Anticommutation bounds for the Kitaev model on a trivalent cage of 2 triangles, 2 quadrilaterals and 2 pentagons

With Pauli matrices X, Y, Z on 8 sites, H is the sum of
XᵢXⱼ on i–j = 1–6, 2–3, 4–5, 7–8
YᵢYⱼ on i–j = 1–2, 3–4, 5–8, 6–7
3ZᵢZⱼ on i–j = 1–3, 2–7, 4–8, 5–6
Bound its lowest eigenvalue E₀.

Bounds are rounded outwards (lower ones down, upper ones up). Percentages come from the printed bounds.

The 12 terms alone give E₀ ≥ −8×1 − 4×3 = −20. If strings P anticommute in pairs, (Σ cP)² = Σ c². Split H into such groups, and add up their minima:
  X₁X₆ + 3Z₅Z₆ ≥ −√10
  X₂X₃ + Y₁Y₂ + 3Z₁Z₃ ≥ −√11
  X₄X₅ + Y₅Y₈ + 3Z₄Z₈ ≥ −√11
  X₇X₈ + Y₆Y₇ + 3Z₂Z₇ ≥ −√11
  Y₃Y₄ ≥ −1
So E₀ ≥ −√10 − 3×√11 − 1 ≥ −14.113.

Halving some terms between two groups does better:
  0.5X₁X₆ + 0.5Y₁Y₂ + 1.5Z₁Z₃ ≥ −√2.75
  0.5X₁X₆ + 0.5Y₆Y₇ + 1.5Z₅Z₆ ≥ −√2.75
  0.5X₂X₃ + 0.5Y₁Y₂ + 1.5Z₂Z₇ ≥ −√2.75
  0.5X₂X₃ + 0.5Y₃Y₄ + 1.5Z₁Z₃ ≥ −√2.75
  0.5X₄X₅ + 0.5Y₃Y₄ + 1.5Z₄Z₈ ≥ −√2.75
  0.5X₄X₅ + 0.5Y₅Y₈ + 1.5Z₅Z₆ ≥ −√2.75
  0.5X₇X₈ + 0.5Y₅Y₈ + 1.5Z₄Z₈ ≥ −√2.75
  0.5X₇X₈ + 0.5Y₆Y₇ + 1.5Z₂Z₇ ≥ −√2.75
So E₀ ≥ −8×√2.75 ≥ −13.267.

From above, take a stabilizer state with Z₁Z₃ = Z₂Z₇ = Z₄Z₈ = Z₅Z₆ = −1. The other 8 terms average 0, as each anticommutes with one of these (X₁X₆ with Z₁Z₃, X₂X₃ with Z₁Z₃, X₄X₅ with Z₄Z₈, X₇X₈ with Z₂Z₇, Y₁Y₂ with Z₁Z₃, Y₃Y₄ with Z₁Z₃, Y₅Y₈ with Z₄Z₈, Y₆Y₇ with Z₂Z₇). So E₀ ≤ −4×3 = −12.

Diagonalization certifies −12.78926 ≤ E₀ ≤ −12.78925. Relative to that upper bound, the groups are 3.7% off and the stabilizer state 6.2%. A moment bound minimizes ⟨H⟩ requiring only ⟨O†O⟩ ≥ 0, for O in the span of 1 and:
  the 24 single Paulis (7 moments after symmetry): no gain over −20
  the 12 terms, knowing only which anticommute (Lovász): E₀ ≥ −13.267, 3.7% off
  the terms, with their true products (31 moments): E₀ ≥ −13.267, 3.7% off
  + all strings on a site or bond (74 moments): E₀ ≥ −13.267, 3.7% off
  + products of touching terms (129 moments): E₀ ≥ −12.7927, 0.027% off
  + products of any two terms (232 moments, 0.2 s): E₀ ≥ −12.78926, <0.001% off

Uncertified means of each type of term:
term | Lovász | last relaxation | a ground state
XX | −0.301 | −0.199 | −0.199
YY | −0.302 | −0.224 | −0.224
ZZ | −0.905 | −0.925 | −0.925